Lower bounds from spin-reflection positivity for an acyclic C₁₁H₁₃ radical in the Hubbard model

The molecule is C₁₁H₁₃, with the SMILES [CH2]C(=C)C=C(C=C)C=CC=C. Its 11 carbons, numbered in that order, have one π orbital each, and the 10 bonds are 1–2–3, 4–5–6–7, 8–9–10–11, 2–4 and 5–8. The Hamiltonian is H = −t Σ hᵢⱼ + U Σ nᵢ↑nᵢ↓, where hᵢⱼ = Σσ (c†ᵢσ cⱼσ + h.c.) hops along a bond. Here t = 1 and U = 4, so energies are in units of t.

E(M) is the lowest energy of this finite lattice model with 11 π electrons and Sᶻ = M, that is, with total spin at least M. We certify these energies and the spin gap.

Bounds are rounded outwards (lower ones down, upper ones up), unless marked ≈. Differences and percentages come from the printed numbers.

Atoms 1, 3, 4, 6, 8 and 10 form one sublattice, against five in the other, and we start from half the difference, M = 1/2. Exchange particles and holes for the down spins, with a sign on one sublattice. A state becomes a 462×462 matrix W, indexed by the occupations a of six up electrons and b of six down holes. H acts as L(W) = TW + WT + D∘W, where T is the spinless hopping, ∘ multiplies entries, and D(a, b) = 24 − 4a·b. The cross term is minus a Gram matrix.

Replacing a Hermitian W by |W| can't raise that term and changes no other, so some lowest state has W₀ ⪰ 0 (Lieb). If W ≻ 0 and L(W) ⪰ eW, then E(1/2) tr(W₀W) = tr(W₀L(W)) ≥ e tr(W₀W). This matrix form of Barta's bound needs only 462×462 factorizations for 213,444 amplitudes. The Hückel levels are ±2.109, ±1.672, ±1.414, ±0.794, ±0.357 and 0. W = 1 has L(W) = 2T, so the lowest six give e ≈ 2×(−6.346) = −12.692. The best determinant found gives −4.65790 and a converged Lanczos vector −5.75067. Errors below are measured from the latter, as shares of the correlation energy between the two, 1.09277.

The matrix exp(−βT) is a projected spin-density-wave state, and multiplying its entries by exp(−gD), a Gutzwiller factor, keeps it positive. With tr W² = 1 and δ = 10⁻⁷ added to the diagonal, the largest e and the Rayleigh quotient bracket E(1/2) (a dash is below −100):

β | g = 0 | g = 0.05 | g = 0.1 | g = 0.2 | g = 0.3
0.3 | [−7.6, −4.2] | [−8.2, −3.8] | [−8.8, −3.3] | [−9.9, −2.5] | [−10.7, −1.7]
0.5 | [−17, −4.90] | [−6.73, −4.86] | [−7.3, −4.5] | [−8.6, −3.6] | [−9.7, −2.7]
0.7 | [−49, −4.75] | [−15.1, −5.12] | [−6.52, −5.14] | [−7.7, −4.4] | [−8.9, −3.4]
1.5 | [–, −3.3] | [−49, −4.4] | [−19, −5.19] | [−7.6, −5.47] | [−7.8, −4.7]
3 | [–, −2.5] | [−68, −3.8] | [−30, −4.77] | [−14.8, −5.44] | [−11.6, −4.96]
10 | [–, −2.2] | [−91, −3.5] | [−61, −4.5] | [−64, −5.32] | [−68, −4.92]

The best lower bound here, at β = 0.7 and g = 0.1, errs by 70%, and the best upper bound, at β = 1.5 and g = 0.2, by 26%. Lanczos vectors grown from W = 1 needn't be positive, so δ is tuned for their lower bounds.

steps | least eigenvalue of W | δ | E(1/2) ≥ | error | E(1/2) ≤ | error
4 | −0.02 | 0.1 | −8.26 | 230% | −4.827 | 85%
8 | −0.01 | 0.1 | −7.65 | 174% | −5.549 | 18%
12 | −0.008 | 0.03 | −8.98 | 296% | −5.695 | 5.1%
16 | −0.003 | 0.03 | −9.41 | 335% | −5.734 | 1.5%
24 | −4×10⁻⁴ | 0.003 | −7.88 | 195% | −5.74974 | 0.085%
32 | −10⁻⁴ | 0.001 | −7.28 | 140% | −5.75063 | 0.0037%

After 107 Lanczos steps, W's eigenvalues begin 0.678, 0.348, 0.276, 0.219 and 0.214. With δ = 10⁻⁹ it proves −5.75069 ≤ E(1/2) ≤ −5.75067, in 2.9 s. Other sectors go the same way.

M | size of W | free electrons | E(M) ≥ | E(M) ≤ | E(M) − E(M − 1)
1/2 | 462 | −12.692 | −5.7507 | −5.7506 | –
3/2 | 330 | −11.978 | −5.4471 | −5.4470 | [0.3035, 0.3037]
5/2 | 165 | −10.390 | −4.7591 | −4.7590 | [0.6879, 0.6881]
7/2 | 55 | −7.562 | −3.4325 | −3.4324 | [1.3265, 1.3267]
9/2 | 11 | −4.218 | −1.8885 | −1.8884 | [1.5439, 1.5441]
11/2 | 1 | 0.000 | 0.0000 | 0.0000 | [1.8884, 1.8885]

So the ground state is a doublet, and the lowest state of higher spin is 0.3035 to 0.3037 above it, against 0.714 for free electrons.